Relaxation rate of a birth–death process with cooperatively repressed production

A count n = 0, 1, 2, … rises by one at rate b(n) = 2n²/(n² + 4) + 100/(n² + 4) (cooperative self-activation + cooperatively repressed production) and falls by one at rate d(n) = 4n (decay). Bound the generator's gap Δ, with no cut-off on n.

Bounds are rounded outwards (lower ones down, upper ones up), and the constant B in Hardy's inequality is rounded up. Percentages come from the printed bounds.

For any observable f, the differences f(n+1) − f(n) decay under a tridiagonal matrix whose row n is −d(n), a(n) = b(n) + d(n+1), −b(n+1). Constants drop out, so its lowest level is Δ. A positive trial vector with successive ratios v(n) gives Chen's Barta-type bound Δ ≥ inf κ(n), κ = a(n) − d(n)/v(n−1) − b(n+1)v(n).
With v = 1, κ = (4n⁴ + 8n³ + 36n² + 216n + 172)/[(n² + 2n + 5)(n² + 4)], and runs 8.6, 10.9, 219/26, 421/65, 5.43, 4.87, …. Its infimum is the limit n → ∞, so Δ ≥ 4.
With v = 10/9, κ = (18n⁵ + 206n⁴ + 502n³ + 1214n² + 10000n + 5700)/[45(n² + 2n + 5)(n² + 4)], and runs 19/3, 9.8, 8.21, 6.94, 6.45, 6.39, …. Its least value is at n = 0, so Δ ≥ 19/3.

From π(n+1)/π(n) = b(n)/d(n+1), the equilibrium π runs 0.018, 0.113, 0.287, 0.323, 0.183, 0.060, 0.013, 0.0020, …, with median 3. Hardy's inequality gives Δ ≥ 1/(4B), where B is the largest product of a tail's probability and the resistance Σ1/(πb) between it and the median. From the unrounded π, the largest on each side are 0.418 × 0.258 for n ≤ 2 and 0.0758 × 1.17 for n ≥ 5. So Δ ≥ 1/(4 × 0.108) ≥ 2.31.

To force κ ≥ x, take p(n) = b(n+1)v(n) from the pivots p(n) = a(n) − x − b(n)d(n)/p(n−1):
n | b | d | a | p at x = 7.5, rounded down | at 7.6, up
0 | 25 | 0 | 29 | 21.5 | 21.4
1 | 20.4 | 4 | 28.4 | 17.1 | 16.99
2 | 13.5 | 8 | 25.5 | 11.68 | 11.55
3 | 118/13 | 12 | 326/13 | 8.251 | 8.047
4 | 6.6 | 16 | 26.6 | 6.301 | 5.878
5 | 150/29 | 20 | 846/29 | 5.254 | 3.974
6 | 4.3 | 24 | 32.3 | – | −1.268
As p(5) ≥ (6/5)b(6), continue with v = 6/5. Then κ(6 + j) − 7.5 ≥ (20j⁵ + 523j⁴ + 5298j³ + 24151j² + 44884j + 20160)/[30(j² + 12j + 40)(j² + 14j + 53)] ≥ 0, so Δ ≥ 7.5. The pivot −1.268 shows that a finite block has a level at or below 7.6, so Δ ≤ 7.6.

The same two tests, with x optimized:
pivots kept | tail v | Δ ≥ | Δ ≤ | width over the best upper bound | seconds
2 | 9/7 | 7.25 | 19.7 | 166% | 0.2
3 | 13/10 | 7.26 | 13.9 | 88% | 0.2
5 | 11/9 | 7.497 | 8.53 | 14% | 0.2
6 | 6/5 | 7.509 | 7.82 | 4.1% | 0.2
8 | 8/7 | 7.51930 | 7.530 | 0.14% | 0.2
9 | 9/8 | 7.51946 | 7.5209 | 0.019% | 0.2
11 | 11/10 | 7.51948 | 7.51950 | <0.001% | 0.2

So 7.51948 ≤ Δ ≤ 7.51950, a width of under 0.001% of the upper bound. Hardy reaches 31% of that bound, and v = 10/9 reaches 84%. The test function n has ⟨b⟩/Var n ≈ 11.1/1.44, about 1.03 times that bound (uncertified).